Inner projections for two electrons in a three-dimensional trap, with truncated Coulomb repulsion

Two electrons in ℝ³ have H = ½(p₁² + p₂² + r₁² + r₂²) + V in oscillator units, with V = 1/(1 + r) at distance r. E is the lowest level with relative angular momentum 3 (a triplet) and an unexcited centre of mass.

Bounds are rounded outwards (lower ones down, upper ones up). Gaps come from the printed numbers.

Write the state as f(r) times the free r³ exp(−r²/4). On f, H = 6 + K + V, and means ⟨…⟩ have the weight r⁸ exp(−r²/2). Here Krᵏ = k rᵏ − k(k + 7) rᵏ⁻², so Kr² = −18 + 2r² and Kr³ = −30r + 3r³. Its levels are 0, 2, 4, … ⟨Krᵏ⟩ = 0 and ⟨r⟩ = μ = (128/35)√(2/π) ≈ 2.917978 give ⟨r²⟩ = 9, ⟨r³⟩ = 10μ, ⟨r⁴⟩ = 99, ⟨r⁵⟩ = 120μ, ⟨r⁶⟩ = 1287 and ⟨r⁷⟩ = 1680μ.

Schwarz's inequality gives V ≥ |g⟩⟨g|/⟨g²/V⟩ for any g. Choosing g = (K − ε)f makes this weaker repulsion solvable: it lifts as many of K's levels above ε as the quadratic form G = ⟨fg⟩ + ⟨g²/V⟩ has negative directions. Try f = 1, with Kf = 0 and 1/V = 1 + r:
⟨(1 + r)f²⟩ = ⟨1 + r⟩ = 1 + μ.
So G ≈ 3.9180ε² − ε, negative from 0 to 0.255. Hence E − 6 ≥ 0.255.

At ε = 0.262, one level must be lifted:
f = 1 + 0.012r² − 0.0013r³
g = −0.478 + 0.039r + 0.020856r² − 0.0035594r³
⟨fg⟩ ≈ ⟨−0.478 + 0.039r + 0.01512r² − 0.00247r³ + 0.000199572r⁴ − 0.0000698256r⁵ + 4.62722×10⁻⁶r⁶⟩ ≈ −0.29893
⟨g²/V⟩ ≈ ⟨0.228484 + 0.1912r − 0.0557013r² − 0.0133878r³ + 0.00518689r⁴ + 8.86984×10⁻⁶r⁵ − 0.0001358r⁶ + 0.0000126693r⁷⟩ ≈ 0.29838.
G ≈ −0.00055 < 0, so E − 6 ≥ 0.262. Bazley's projection on 1, 2, 4, 8 and 16 of K's eigenfunctions gives 0.2552, 0.2615, 0.262521, 0.2626074 and 0.26261256.

Building f from the first n of 1, r², r³, …, with Rayleigh–Ritz in the same, encloses E − 6. Gaps are relative to V's shift of this level, about 0.263.
n | lower | upper | gap | time
2 | 0.2615 | 0.2627 | 0.46% | 7 ms
3 | 0.26248 | 0.26262 | 0.053% | 9 ms
4 | 0.262595 | 0.262614 | 0.0072% | 10 ms
6 | 0.26261240 | 0.26261280 | 0.00015% | 20 ms
8 | 0.262612772 | 0.262612784 | 4.6×10⁻⁶% | 30 ms
So 6.262612772 ≤ E ≤ 6.262612784.